Choosing moments to bound the energy of a Möbius ladder with 5 rungs in the Hubbard model

The 10 sites have one orbital each, and the 15 bonds are 1–2–…–10, 1–6, 1–10, 2–7, 3–8, 4–9 and 5–10. The Hamiltonian is H = −t Σ hᵢⱼ + U Σ nᵢ↑nᵢ↓, where hᵢⱼ = Σσ (c†ᵢσ cⱼσ + h.c.) hops along a bond. Here t = 1 and U = 4, so energies are in units of t.

E₀ is the lowest energy of this finite lattice model with eight electrons. Which of 10 families of constraints raise a lower bound on it most?

Bounds are rounded outwards (lower ones down, upper ones up). Unless stated otherwise, gaps and percentages come from the printed numbers.

The one-electron levels are ±3, ±1.618 (twice) and ±0.618 (twice), so eight free electrons leave an open shell, with two in the two orbitals at −0.618, at a total of −13.71. With the interaction, the best determinant found, which breaks spin symmetry with |n↑ − n↓| up to 0.64, gives E₀ ≤ −7.841, and a Lanczos vector of spin 1 over 44,100 determinants gives E₀ ≤ −9.317. Their difference, 1.476, serves as the correlation energy.

A ground state makes the matrix ⟨A†B⟩ positive semidefinite for A, B in any list of operators, and has ⟨A†(Σnᵢ − 8)⟩ = 0, so the least ⟨H⟩ under these conditions is a lower bound. The first list has 1, cᵢσ, nᵢ, nᵢ↑nᵢ↓, cᵢ↑cᵢ↓, the spins Sᵢ and their adjoints. Averaging over spin rotations and the 20 permutations of the sites that preserve H leaves 32 unknown moments, and the bound is −13.709, which up to rounding is no better than dropping the interaction. No state has the optimal moments found. They make site 1 empty, single and double with probabilities p₀ = 0.200, p₁ = 0.800 and p₂ = 0.000, for which Cauchy–Schwarz limits √(⟨h₁₂⟩² + ⟨h₁₆⟩² + ⟨h₁,₁₀⟩²) to √(8p₁)(√p₀ + √p₂) = 1.13, yet they have √(0.971² + 0.800² + 0.971²) = 1.59.

At site 1 the equations of motion are
  [c₁↑, H] = −c₂↑ − c₆↑ − c₁₀↑ + 4n₁↓c₁↑,
  [n₁↓c₁↑, H] = 4n₁↓c₁↑ − (n₁↓c₂↑ − S⁻₁c₂↓ + c†₂↓c₁↑c₁↓) − (n₁↓c₆↑ − S⁻₁c₆↓ + c†₆↓c₁↑c₁↓) − (n₁↓c₁₀↑ − S⁻₁c₁₀↓ + c†₁₀↓c₁↑c₁↓).
They suggest some of these 10 candidates, each taken together with adjoints, spin-rotated images and i ↔ j:
- Hubbard operators: nᵢ↓cᵢ↑ on the 10 sites
- hops: Σσ c†ᵢσ cⱼσ on the 15 bonds
- spin-flip hops: c†ᵢ↑cⱼ↓ on the 15 bonds
- spin-dressed electrons: Sᶻᵢcⱼ↑ + S⁻ᵢcⱼ↓ on the 15 bonds
- charge-dressed electrons: nᵢcⱼ↑ on the 15 bonds
- pair-dressed holes: c†ⱼ↓cᵢ↑cᵢ↓ on the 15 bonds
- spin-3/2 operators: S⁺ᵢcⱼ↓ on the 15 bonds
- assisted hops: Σσ (nᵢ,−σ − ½)c†ᵢσ cⱼσ on the 15 bonds
- distant pairs: cᵢσ cₖσ′ on the 20 pairs i, k two bonds apart
- two-site density matrices: ρ ⪰ 0 on the 15 bonds

Each round tries every candidate left. The table gives the share of the remaining gap that it closes, and the best is kept. A row ends when its family is kept. Nothing tried in round 5 reaches 2%, so we stop there. Figures for sets whose bounds aren't printed use unrounded values.

candidate | round 1 | round 2 | round 3 | round 4 | round 5
Hubbard operators | 63%
hops | 0% | 0% | <0.1% | 0% | 0%
spin-flip hops | 0% | 0% | 0% | 0.1% | 0%
spin-dressed electrons | 0% | 50%
charge-dressed electrons | 3% | 12% | 7%
pair-dressed holes | 21% | 3% | 3% | 9%
spin-3/2 operators | 0% | 0% | 0.2% | 0.1% | 0%
assisted hops | 16% | 1% | 0.1% | 0% | 0%
distant pairs | 0% | 0% | 0.2% | 0.2% | <0.1%
two-site density matrices | 16% | 7% | 0.1% | 0% | 0%

round | added | moments | largest block | seconds for the kept set | E₀ ≥ | gap/correlation energy
1 | Hubbard operators | 42 | 6 | 0.05 | −10.934 | 110%
2 | spin-dressed electrons | 93 | 14 | 0.1 | −10.128 | 55%
3 | charge-dressed electrons | 173 | 22 | 0.2 | −10.074 | 51%
4 | pair-dressed holes | 283 | 30 | 0.5 | −10.007 | 47%

The spin-dressed electrons work together with the Hubbard operators: they raise the bound by under 0.001 in round 1, but by 0.806 in round 2. Once the Hubbard operators are in, the gain from pair-dressed holes falls from 0.916 to 0.046. Leaving one family out of the final set multiplies its gap by 2.5 (Hubbard operators), 1.81 (spin-dressed electrons), 1.14 (charge-dressed electrons) and 1.10 (pair-dressed holes).

Here are some uncertified moments of the optima found, beside the symmetry-averaged trial state's. Spin correlations are left out where the energy needn't fix them yet.

moment | round 1 | round 2 | round 4 | trial state
⟨n₁↑n₁↓⟩ | 0.040 | 0.054 | 0.055 | 0.072
⟨h₁₂⟩ | 0.879 | 0.851 | 0.844 | 0.859
⟨h₁₆⟩ | 0.748 | 0.758 | 0.754 | 0.723
⟨S₁·S₂⟩ | – | −0.151 | −0.152 | −0.122
⟨S₁·S₆⟩ | – | −0.125 | −0.126 | −0.071

The mean occupations per one-electron orbital, each rounded on its own, are:

level | round 1 | round 2 | round 4 | trial state
−3.000 | 1.935 | 1.923 | 1.912 | 1.900
−1.618 | 1.754 | 1.807 | 1.779 | 1.830
−0.618 | 1.065 | 0.979 | 0.995 | 0.979
0.618 | 0.214 | 0.179 | 0.208 | 0.124
1.618 | 0.000 | 0.051 | 0.042 | 0.086
3.000 | 0.000 | 0.044 | 0.041 | 0.063

With the multipliers checked in interval arithmetic, the families kept give −10.007 ≤ E₀ ≤ −9.317. For other values of U, here is the bracket with the first list and Hubbard operators, and the share of it that one more family closes.

U | −8 | −2 | 1 | 2 | 8 | 16
E₀ ≤ | −36.100 | −17.723 | −12.311 | −11.118 | −7.442 | −6.177
E₀ ≥ | −37.449 | −18.451 | −12.724 | −11.963 | −9.839 | −8.959
hops | 0% | 0% | 0% | 0% | 0% | 0%
spin-flip hops | 0% | 0% | 0% | 0% | 0% | 0%
spin-dressed electrons | 12% | 22% | 56% | 53% | 49% | 50%
charge-dressed electrons | 27% | 28% | 25% | 17% | 11% | 16%
pair-dressed holes | 10% | 8% | 9% | 4% | 2% | 1%
spin-3/2 operators | 0% | 0% | 0% | 0% | 0% | 0%
assisted hops | 0% | 0% | 0% | 0% | 9% | 24%
distant pairs | 0% | 0% | 0% | 0% | 0% | 0%
two-site density matrices | 0% | 0% | 2% | 4% | 10% | 23%